Exact dimer ground states of a spin-(1, 1, ½) chain with one dimer and a lone spin per cell

Each cell n ∈ ℤ has spins aₙ, bₙ and cₙ of lengths 1, 1 and ½ (ħ = 1), in that order. With Tₙ = aₙ + bₙ,

H = D + λV, D = Σₙ 0.5 Tₙ², V = Σₙ [cₙ·Tₙ₊₁ + 2 bₙ₊₁·Tₙ].

Singlets on these dimers have energy 0. Bracket the range −λ₋ ≤ λ ≤ λ₊ in which no state is lower.

Bounds are rounded outwards (lower ones down, upper ones up), but values after ≈ are rounded to the nearest. Percentages come from the printed bounds.

If C is a spin, or a sum of spins, outside a dimer of total spin T, and has length at most ℓ, then −r T²/2 ≤ C·T ≤ ℓ T²/2, with r = 1 for ℓ = ½ and ℓ + 1 otherwise, the triplet being the worst case. H ≥ 0 as long as each dimer's term in D pays for its terms in λV.

For λ > 0, the terms of V, grouped by dimer, obey (cₙ₋₁ + bₙ₊₁)·Tₙ + bₙ₊₁·Tₙ ≥ −(5/2 + 2) Tₙ²/2, so λ₊ ≥ 2/9. H is also the sum of the translates of

0.375 T₁² + 0.125 T₂² + λ[c₁·T₂ + 2 b₂·T₁],

which on a₁…b₂ first turns negative at |λ| = 0.2344 for total spin ½, 0.2824 for 3/2, 0.4355 for 5/2 and 1.9862 for 7/2 (and no sooner for any other), so λ₊ ≥ 0.234.

Any state with ⟨λV⟩ < 0 wins once |λ| > ⟨D⟩/|⟨V⟩|. Trial states that gained little or nothing are left out. As a product state that repeats every two cells, couple c₁ + b₃ (spin 3/2) with a₂ to total spin ½, pointing down, so that ⟨c₁·a₂⟩ = −5/6, ⟨a₂·b₃⟩ = −5/3, ⟨cᶻ₁⟩ = −5/18, ⟨bᶻ₃⟩ = −5/9 and ⟨aᶻ₂⟩ = 1/3; likewise c₂ + b₄ with a₃, pointing up. Per cell this has ⟨D⟩ = 59/27 and ⟨V⟩ = −400/81, so λ₊ ≤ 177/400 ≈ 0.4425. The best state of a finite run, with singlets and unpolarized lone spins elsewhere, gives λ₊ ≤ 0.3525 on c₁…b₃ (total spin 0) and 0.3162 on c₁…b₄ (½). The shares printed above for a₁…b₂ are rounded, so its optimized bound below is higher. Sharing each term among its copies in a cluster, equally or optimally, gives these lower bounds on λ₊:

best cluster tried of each length | equal shares | optimized | short of 0.3162 by | time
a₁…b₂ | 0.223 | 0.235 | 26% | 0.04 s
a₁…c₂ | 0.223 | 0.235 | 26% | 0.05 s
a₁…a₃ | 0.223 | 0.235 | 26% | 0.08 s
a₁…b₃ | 0.2349 | 0.2779 | 12% | 0.7 s
c₁…b₄ | 0.231 | 0.278 | 12% | 3 s

So 0.278 ≤ λ₊ ≤ 0.3162. The lower bound comes from the row c₁…b₄, and the upper from the finite run c₁…b₄, by separate certificates that are not printed.

For λ < 0, the terms of −V, grouped by dimer, obey −(cₙ₋₁ + bₙ₊₁)·Tₙ − bₙ₊₁·Tₙ ≥ −(3/2 + 1) Tₙ²/2, so λ₋ ≥ 2/5.

As a product state that repeats every cell, point a₁, b₁, c₁ up. Per cell this has ⟨D⟩ = 3 and ⟨V⟩ = 5, so λ₋ ≤ 3/5. Finite runs give λ₋ ≤ 0.5321 on c₁…b₃ (total spin 2) and 0.4703 on c₁…b₄ (5/2). Matrix-product states of bond dimension χ give λ₋ ≤ 0.7719/1.7397 ≤ 0.4437 (χ = 8), 0.7100/1.6136 ≤ 0.4401 (χ = 16) and 0.7003/1.5940 ≤ 0.4394 (χ = 32). Clusters give these lower bounds on λ₋:

best cluster tried of each length | equal shares | optimized | short of 0.4394 by | time
a₁…b₂ | 0.326 | 0.404 | 8.1% | 0.03 s
c₁…b₃ | 0.302 | 0.405 | 7.8% | 0.05 s
c₁…c₃ | 0.302 | 0.405 | 7.8% | 0.07 s
a₁…b₃ | 0.354 | 0.415 | 5.6% | 0.7 s
c₁…b₄ | 0.337 | 0.417 | 5.1% | 4 s

So 0.417 ≤ λ₋ ≤ 0.4394. The lower bound comes from the row c₁…b₄, and the upper from the state with χ = 32, by separate certificates that are not printed.